Lowest subband of a wire with a stepped section with 250 meV barriers

In this cross-section the outer rectangles reach to infinity. The inner columns are 6, 8 and 3 nm wide, and the inner rows, from the top, 6, 5 and 8 nm high.

  1    2    3    4    5
  6   [7]  [8]   9   10
 11  [12] [13] [14]  15
 16   17  [18]  19   20
 21   22   23   24   25

Brackets mark the well material, with V = 0 and effective mass m = 0.067. Elsewhere V = 250 meV and m = 0.092. Bound the lowest level E of −∇·c∇ + V in the plane, where c = (38.1/m) meV·nm². Then bound the probabilities of some well-occupied rectangles.

Bounds, including those on probabilities, are rounded outwards (lower ones down, upper ones up). Gaps and the probabilities' ranges come from the printed bounds.

In meV and nm, c = 568.7 in the well and 414.1 outside. Motion along any one column or row costs at least that line's one-dimensional lowest level ε.

line | well widths | ε ≥
column 1, 6, 11, 16, 21 | no well | 250
column 2, 7, 12, 17, 22 | 11 nm | 26.4
column 3, 8, 13, 18, 23 | 19 nm | 11
column 4, 9, 14, 19, 24 | 5 nm | 75.8
column 5, 10, 15, 20, 25 | no well | 250
row 1, 2, 3, 4, 5 | no well | 250
row 6, 7, 8, 9, 10 | 14 nm | 18.2
row 11, 12, 13, 14, 15 | 17 nm | 13.2
row 16, 17, 18, 19, 20 | 8 nm | 41.9
row 21, 22, 23, 24, 25 | no well | 250

With ε as the potential along the other axis, and the smaller c throughout, the adiabatic bound is E ≥ 28.1 by columns and 30.1 by rows. Hard walls around a 14×11 nm rectangle give E ≤ 568.7×317π²/23716 ≤ 75.1, already a bound state.

Hersch's method gives each shared border its own number p, and adds p∫ψ² over that border to the energy on one side and −p∫ψ² on the other, which changes nothing in total. Each rectangle then separates into intervals with these Robin coefficients at their ends (c∂ψ/∂n + pψ = 0), and E is at least the lowest rectangle's level. The table gives each interval's two coefficients and its ground state, with rounded constants and coordinates measured within the rectangle, and adds up the exact levels, each rounded down.

rectangle | x ends: ground state | y ends: ground state | level ≥
1 | (open, −212): exp(0.512x) | (−210, open): exp(−0.507y) | 250 − 108.6 − 106.5 = 34.9
2 | (212, −20): sin(0.162x + 0.31) | (−306, open): exp(−0.739y) | 250 + 10.9 − 226.2 = 34.7
3 | (20, 254): sin(0.190(8−x) + 0.30) | (−308, open): exp(−0.744y) | 250 + 14.9 − 229.1 = 35.8
4 | (−254, 272): sinh(0.612(3−x) + 1.7) | (−156, open): exp(−0.377y) | 250 − 155.3 − 58.8 = 35.9
5 | (−272, open): exp(−0.657x) | (−122, open): exp(−0.295y) | 250 − 178.7 − 36.0 = 35.3
6 | (open, −308): exp(0.744x) | (−4, 210): sin(0.193(6−y) + 0.36) | 250 − 229.1 + 15.4 = 36.3
7 | (308, −32): sin(0.157x + 0.28) | (−8, 306): sin(0.192(6−y) + 0.34) | 14.0 + 21.0 = 35.0
8 | (32, 256): sin(0.185(8−x) + 0.39) | (−28, 308): sin(0.164(6−y) + 0.29) | 19.3 + 15.3 = 34.6
9 | (−256, 228): cosh(0.620(3−x) + 1.4) | (−152, 156): sinh(0.367(6−y) + 2.2) | 250 − 159.2 − 55.8 = 35.0
10 | (−228, open): exp(−0.551x) | (−192, 122): cosh(0.464(6−y) + 0.75) | 250 − 125.6 − 89.4 = 35.0
11 | (open, −314): exp(0.758x) | (274, 4): sin(0.250y + 0.36) | 250 − 238.1 + 25.8 = 37.7
12 | (314, −52): sin(0.116x + 0.21) | (208, 8): sin(0.219y + 0.54) | 7.6 + 27.2 = 34.8
13 | (52, 140): cos(0.178x − 0.48) | (64, 28): cos(0.172y − 0.58) | 17.9 + 16.7 = 34.6
14 | (−140, 334): sinh(0.152(3−x) + 0.26) | (142, 152): cos(0.291y − 0.71) | −13.2 + 48.0 = 34.8
15 | (−334, open): exp(−0.807x) | (188, 192): cos(0.361y − 0.90) | 250 − 269.4 + 54.0 = 34.6
16 | (open, −118): exp(0.285x) | (130, −274): cosh(0.662y + 0.52) | 250 − 33.7 − 181.3 = 35.0
17 | (118, −212): cosh(0.513x + 0.63) | (68, −208): cosh(0.502y + 0.34) | 250 − 108.8 − 104.6 = 36.6
18 | (212, 260): sin(0.254(8−x) + 0.51) | (320, −64): sinh(0.0569y + 0.10) | 36.7 − 1.9 = 34.8
19 | (−260, 230): cosh(0.630(3−x) + 1.4) | (134, −142): cosh(0.343y + 1.8) | 250 − 164.2 − 48.8 = 37.0
20 | (−230, open): exp(−0.555x) | (84, −188): cosh(0.454y + 0.48) | 250 − 127.8 − 85.5 = 36.7
21 | (open, −268): exp(0.647x) | (open, −130): exp(0.314y) | 250 − 173.5 − 40.9 = 35.6
22 | (268, −290): cosh(0.700x + 1.6) | (open, −68): exp(0.164y) | 250 − 203.1 − 11.2 = 35.7
23 | (290, 266): sin(0.290x + 0.39) | (open, −320): exp(0.773y) | 250 + 34.9 − 247.3 = 37.6
24 | (−266, 286): sinh(0.641(3−x) + 1.6) | (open, −134): exp(0.324y) | 250 − 170.4 − 43.4 = 36.2
25 | (−286, open): exp(−0.691x) | (open, −84): exp(0.203y) | 250 − 197.6 − 17.1 = 35.3

Hence E ≥ 34.6, set by rectangles 8, 13 and 15. Subdividing tightens this. Each row below uses the optimal p on its grid for the lower bound, and Rayleigh–Ritz with piecewise biquadratic functions for the upper one. Those end in exponential tails.

parts per inner side | per open side | numbers p | lower | upper | gap/upper | time
1 | 1 | 40 | 34.88 | 36.19 | 3.6% | 7 ms
2 | 2 | 180 | 35.32 | 35.82 | 1.4% | 30 ms
4 | 4 | 760 | 35.59 | 35.74 | 0.42% | 90 ms
8 | 8 | 3120 | 35.684 | 35.720 | 0.10% | 0.4 s
16 | 17 | 13284 | 35.7091 | 35.7181 | 0.025% | 2.2 s

Against 35.7181, the adiabatic 30.1 is 16% too low, Hersch's 34.6 is 3.1% too low, and the hard-wall value is 2.10 times as high.

Add a potential ±v where the ground state has probability P. As a trial state it gives E(±v) ≤ E ± vP, so with E ≤ 35.7181, Hersch's lower bounds on E(+v) and E(−v) confine P.

place | v | E(+v) ≥ | E(−v) ≥ | proved range of P | best trial state
13 | 2 | 36.3567 | 34.9991 | 31.9% to 36.0% | 34.0%
8 | 2 | 36.1414 | 35.2119 | 21.1% to 25.4% | 23.3%
18 | 2 | 35.9671 | 35.3843 | 12.4% to 16.7% | 14.5%
12 | 5 | 36.2364 | 35.0900 | 10.3% to 12.6% | 11.4%
the barrier | 5 | 35.8493 | 35.5153 | 2.6% to 4.1% | 3.4%